Sums of squares for the J₁–J₂ XX chain

Each site n ∈ ℤ has a spin ½, with Pauli matrices Xₙ, Yₙ, Zₙ, and

H = Σₙ [XₙXₙ₊₁ + YₙYₙ₊₁ + 1.5 (XₙXₙ₊₂ + YₙYₙ₊₂)].

Bound the ground-state energy per site, e, by writing H as a constant plus squares.

Bounds are rounded outwards (lower ones down, upper ones up), but values after ≈ are rounded to the nearest. Gaps come from the printed numbers.

Term by term, e ≥ −5. Anticommuting terms do better: (X₁X₂ + Y₂Y₃)² = 2 and (1.5X₁X₃ + 1.5Y₃Y₅)² = 4.5, so e ≥ −√2 − √4.5 ≥ −3.536.

A square A†A has a nonnegative mean, and a Pauli string's lies in [−1, 1]. Write ≃ for equality once summed over translates.
A = 4 + Y₂Y₃ + X₃X₄ + 3Y₁Y₃ + 3X₃X₅ has A†A = 36 + 6Y₁Y₂ + 8Y₂Y₃ + 8X₃X₄ + 6X₄X₅ + 24Y₁Y₃ + 24X₃X₅ ≃ 36 + 14X₁X₂ + 14Y₁Y₂ + 24X₁X₃ + 24Y₁Y₃.
B = 7 + 2X₂X₃ + 2Y₃Y₄ + 5X₁X₃ + 5Y₃Y₅ has B†B = 107 + 20X₁X₂ + 28X₂X₃ + 28Y₃Y₄ + 20Y₄Y₅ + 70X₁X₃ + 70Y₃Y₅ ≃ 107 + 48X₁X₂ + 48Y₁Y₂ + 70X₁X₃ + 70Y₁Y₃.
The summand of H is then ≃ (1/86) A†A + (3/172) B†B − 393/172, so e ≥ −393/172 ≈ −2.2849.

Matrix-product states of bond dimension χ give e ≤ −1.730 (χ = 2), −1.912 (χ = 4), −1.939 (χ = 8), −1.949 (χ = 16) and −1.954 (χ = 32). From its unrounded means, the best has ⟨A†A⟩ = 5.0 and ⟨B†B⟩ = 15.63. With their weights these contribute 0.058 + 0.273 = 0.331, which up to rounding is its excess over −393/172. The best product state found has −1.583, which puts the correlation energy at about 0.371. Gaps to −1.954 below are fractions of that.

A semidefinite program finds the best squares built from all strings, of limited length, in a window of sites, with leftover terms of H bounded by their size:

most factors | most sites spanned | window | strings | e ≥ | gap | time
1 | 1 | 4 | 13 | −3.167 | 327% | 0.01 s
1 | 1 | 12 | 37 | −3.167 | 327% | 0.01 s
2 | 2 | 4 | 40 | −3.00001 | 282% | 0.01 s
2 | 2 | 10 | 112 | −3.00001 | 282% | 0.03 s
2 | 3 | 6 | 100 | −2.234 | 75% | 0.03 s
3 | 3 | 4 | 112 | −3.00001 | 282% | 0.03 s
3 | 3 | 6 | 208 | −2.188 | 63% | 0.1 s
2 | 3 | 10 | 184 | −2.170 | 58% | 0.1 s
3 | 3 | 8 | 304 | −2.150 | 53% | 0.6 s
3 | 3 | 12 | 496 | −2.089 | 36% | 5 s
3 | 4 | 6 | 397 | −2.164 | 57% | 0.6 s
4 | 4 | 6 | 640 | −2.164 | 57% | 3 s

So −2.089 ≤ e ≤ −1.954. The lower bound comes from the row (3, 3, 12), by a separate certificate that is not printed.

uncertified mean | best row's optimum | trial state
XₙXₙ₊₁ | −0.065 | −0.057
YₙYₙ₊₁ | −0.065 | −0.057
XₙXₙ₊₂ | −0.653 | −0.614
YₙYₙ₊₂ | −0.653 | −0.614